Entropy of a five-state model with exclusions up to second neighbours on the square lattice

Each site of the infinite square lattice is in one of the states a, b, c, d, e. Horizontal, vertical and diagonal neighbours may not form the pairs ae, be, cd or ee, in either order. All allowed configurations have weight 1. Bound κ = lim Z^(1/N), where Z sums these weights on a rectangle of N sites with free boundaries. The entropy per site is ln κ.

Bounds are rounded outwards (lower ones down, upper ones up), and the gaps between them come from the printed numbers.

Let λₙ and μₙ be the growth factors of Z per row on an open strip and on a cylinder, with rows of n sites. Building Z column by column instead uses a matrix S that is symmetric, because the weights are mirror symmetric. Rayleigh's principle for S, with half of a strip as trial vector, gives κ^(n−m) ≥ λₙ/λₘ for odd m < n, and tr Sⁿ gives κⁿ ≤ μₙ for even n (Calkin–Wilf).

Each growth factor is the top eigenvalue of a transfer matrix T. Rows equivalent under spatial symmetry, exchanging c with d or exchanging a with b form one class, as do those joined by a slash, which continue alike. Entry (i, j) sums the weights of all rows of class j that can follow one of class i. Rows that are forbidden, or that nothing can follow, are left out.

Strip of 1, on a, c, e: T = [2 2 0; 2 1 1; 0 2 0] has the characteristic factor x³ − 3x² − 4x + 4, so λ₁ ≈ 3.7785.
Strip of 2, on aa/ab, ac, cc, ce: T = [4 8 2 0; 4 4 1 0; 4 4 1 2; 0 0 1 0] has the characteristic factor x³ − 11x² + 16, so λ₂ ≈ 10.864. Closing it changes nothing, so μ₂ = λ₂.
Strip of 3, on aaa/aab/aba, aac/abc, aca/acb/cac, acc, ace, cad, ccc, cce, cec/ece: T = [8 16 12 8 0 4 2 0 0; 8 12 6 4 0 2 1 0 0; 8 8 6 4 0 0 1 0 0; 8 8 6 4 2 0 1 1 0; 0 0 0 2 0 0 1 0 0; 8 8 0 0 0 2 0 0 0; 8 8 6 4 4 0 1 2 2; 0 0 0 2 0 0 1 1 0; 0 0 0 0 0 0 1 0 0] maps (56, 39, 33, 33, 3, 24, 34, 3, 1) to (1896, 1328, 1124, 1133, 100, 808, 1144, 103, 34), so 100/3 ≤ λ₃ ≤ 103/3. Numerically, λ₃ ≈ 33.997.
Cylinder of 3, on aaa/aab, aac/abc/acc, ccc, cce: T = [8 36 2 0; 8 18 1 0; 8 18 1 3; 0 0 1 0] maps (51, 32, 32, 1) to (1624, 1016, 1019, 32), so 1016/32 ≤ μ₃ ≤ 32. Numerically, μ₃ ≈ 31.786.
Strip of 4, on aaaa/aaab/aaba/aabb/abab/abba, aaac/aabc/abac/abbc, aaca/aacb/abca/abcb, aacc/abcc, aace/abce, acac/acbc/acca/accb/caac/cabc, acad/acbd, accc, acce/cace, acec, caad/cabd, cacc, cadd, cade, cccc, ccce, ccec, cece/ecce: T = [16 32 32 16 0 32 16 8 0 0 8 8 8 0 2 0 0 0; 16 24 24 12 0 16 8 4 0 0 4 4 4 0 1 0 0 0; 16 24 16 8 0 16 4 4 0 0 4 4 2 0 1 0 0 0; 16 24 16 8 4 16 4 4 4 0 4 4 2 2 1 1 0 0; 0 0 0 4 0 0 0 2 0 0 0 2 2 0 1 0 0 0; 16 16 16 8 0 16 0 4 0 0 0 4 0 0 1 0 0 0; 16 16 8 4 0 0 4 0 0 0 4 0 2 0 0 0 0 0; 16 16 16 8 4 16 0 4 4 2 0 4 0 0 1 1 1 0; 0 0 0 4 0 0 0 2 0 0 0 2 0 0 1 0 0 0; 0 0 0 0 0 0 0 2 0 0 0 0 0 0 1 0 0 0; 16 16 16 8 0 0 8 0 0 0 4 0 4 0 0 0 0 0; 16 16 16 8 4 16 0 4 4 0 0 4 0 0 1 1 0 0; 16 16 8 4 4 0 4 0 0 0 4 0 2 2 0 0 0 0; 0 0 0 4 0 0 0 0 0 0 0 0 2 0 0 0 0 0; 16 16 16 8 8 16 0 4 8 4 0 4 0 0 1 2 2 3; 0 0 0 4 0 0 0 2 0 0 0 2 0 0 1 1 1 0; 0 0 0 0 0 0 0 2 0 0 0 0 0 0 1 1 0 0; 0 0 0 0 0 0 0 0 0 0 0 0 0 0 1 0 0 0], so λ₄ ≈ 105.87.
Cylinder of 4, on aaaa/aaab/aabb/abab, aaac/aabc/abac, aacc/abcc/acac/acbc, acad/acbd, accc, acec, cccc, ccce, cece: T = [16 64 48 16 16 0 2 0 0; 16 40 24 4 8 0 1 0 0; 16 32 24 0 8 0 1 0 0; 16 16 0 4 0 0 0 0 0; 16 32 24 0 8 2 1 1 0; 0 0 0 0 2 0 1 0 0; 16 32 24 0 8 8 1 4 2; 0 0 0 0 2 0 1 1 0; 0 0 0 0 0 0 1 0 0] maps (173, 108, 97, 48, 97, 3, 97, 3, 1) to (16850, 10481, 9425, 4688, 9434, 291, 9463, 294, 97), so 291/3 ≤ μ₄ ≤ 294/3. Numerically, μ₄ ≈ 97.199.

Each eigenvalue lies between a Rayleigh quotient and the largest ratio (Tv)ᵢ/vᵢ of a positive vector (Collatz–Wielandt), and what follows uses those enclosures unrounded, or the exact values. The table takes the best m, and gives the least gap so far in ln κ over the entropy, Δ ≈ 1.14 per site. The time at n = 5 includes finding μ₅.
n | m | κ ≥ | κ ≤ | gap/Δ | time
2 | 1 | 2.8753 | 3.2962 | 12% | <0.01 s
3 | 1 | 2.9996 | – | 8.3% | <0.01 s
4 | 3 | 3.1141 | 3.1399 | 0.72% | 0.01 s
5 | 3 | 3.1157 | – | 0.68% | 0.04 s
6 | 5 | 3.1167 | 3.1225 | 0.16% | 0.4 s
7 | 5 | 3.1168 | – | 0.16% | 0.5 s
8 | 7 | 3.1168 | 3.1185 | 0.048% | 15 s

Parity matters here: λ₃/λ₂ = 3.129 exceeds κ. The trial vector may also weight the states a, b, c, d, e along each side of the strip: (3, 3, 2, 2, 0) lifts √(λ₃/λ₁) from 2.9996 to 3.1055, and (4, 4, 3, 3, 4) lifts √(λ₅/λ₃) from 3.11572 to 3.11652.

Altogether 1.13680 ≤ ln κ ≤ 1.13736.